Gap of an XYZ ferromagnet at its factorizing field on the square–octagon lattice

Spins ½ sit on the square–octagon lattice (each site has 2 square bonds and 1 linking bond). H sums a term h over the bonds: P + Q on square bonds and 2P + 2Q on linking bonds, where P projects on 3|↑↑⟩ − 5|↓↓⟩ and Q on the singlet. Bound the least nonzero level Δ in the limit of large tori.

All bounds are rounded outwards (lower ones down, upper ones up). The percentage width comes from the printed bounds.

In Pauli matrices, h = 1/2 − (8/17)XX′ − (1/34)YY′ − (2/17)(Z + Z′) on square bonds and h = 1 − (16/17)XX′ − (1/17)YY′ − (4/17)(Z + Z′) on linking bonds. The two uniform products of |↑⟩ ± (√15/5)|↓⟩ have zero energy, and overlap by 1/4 per site. This H also governs the second moments of a random circuit of Haar gates on sites of dimension 4.

Upper bounds. Call one ground state's spin 0 and the orthogonal spin 1. Then h on square bonds gives 01 the energy 16/17 and 11 the energy 2/17, with amplitude −1/17 for 01 ↔ 10 and −√15/17 for 01 ↔ 11; h on linking bonds gives 01 the energy 32/17 and 11 the energy 4/17, with amplitude −2/17 for 01 ↔ 10 and −2√15/17 for 01 ↔ 11. Waves of a few flips become orthogonal to both ground states on large tori. One flip spread evenly over all sites costs 2 × 15/17 + 1 × 30/17 = 60/17. The normalized uniform waves of one flip, two on square bonds and two on linking bonds have the matrix [[60/17,−2√15/17,−2√30/17], [−2√15/17,98/17,0], [−2√30/17,0,4]], whose lowest level gives Δ ≤ 3.03. Bloch waves of all configurations within 1, 2 moves of one flip (10, 32 per cell, 0.02 s) give 3.03, 2.98, and 63.5% of the best one's weight is on single flips. Allowing up to 5 moves gains nothing in the first 3 digits.

Lower bounds come from H² ≥ γH. In H², products of disjoint bonds are ≥ 0, and adjacent ones obey {h,h′} ≥ −c(h + h′), with c set by the worse parity sector of three spins:
linking then square, on ↑↑↑, ↓↓↑, ↓↑↓, ↑↓↓: h + h′ = [[27,−30,0,−15], [−30,67,−17,0], [0,−17,51,−34], [−15,0,−34,59]]/34, {h,h′} = [[81,−195,255,−195], [−195,425,−357,257], [255,−357,289,−357], [−195,257,−357,425]]/289, c = 4√2/17 ≤ 0.333
square then square, on ↑↑↑, ↓↓↑, ↓↑↓, ↑↓↓: h + h′ = [[18,−15,0,−15], [−15,42,−17,0], [0,−17,34,−17], [−15,0,−17,42]]/34, {h,h′} = [[81,−195,255,−195], [−195,425,−357,257], [255,−357,289,−357], [−195,257,−357,425]]/578, c = 4/17
Also h² = h on square bonds and h² = 2h on linking bonds. So the weakest bonds, the square ones, are left with γ = 1 − 2 × 0.333 − 2 × 4/17 ≈ −0.14, which proves nothing.

Knabe's argument squares the star of bonds at each site, which counts each adjacent pair once and each h² twice. The star of 3 has gap ≥ 0.864. Then the weakest bonds, the linking ones, are left with γ = 0.864 + 0.864 − 2 ≈ −0.27, which proves nothing.
The squares of bonds have gap (34 − 8√2)/17 ≥ 1.334. Square each instead, correct the count of h², and pay c for the adjacent pairs left over. Then the square bonds, which tie with the others, are left with γ = 1 × 1.334 − 2 × 0.333, and Δ ≥ 0.668.

A semidefinite program instead splits H² − γH, sharing out its nearby products and each P and Q among clusters so that every cluster's operator is ≥ 0:
clusters added | shapes so far | unknown weights | Δ ≥ | seconds
three connected sites | 2 | 6 | 0.0703 | 0.03
a site with its neighbours and all their mutual bonds | 3 | 12 | 0.687 | 0.04
loops of 4 and 8 sites | 5 | 26 | 1.77 | 0.7
all connected sets of 4 | 8 | 47 | 1.77 | 0.7
all connected sets of 5 | 15 | 133 | 1.85 | 1
Without the products of disjoint bonds, the last row would give 0.733.

So 1.85 ≤ Δ ≤ 2.98, a width of 38% of the upper bound.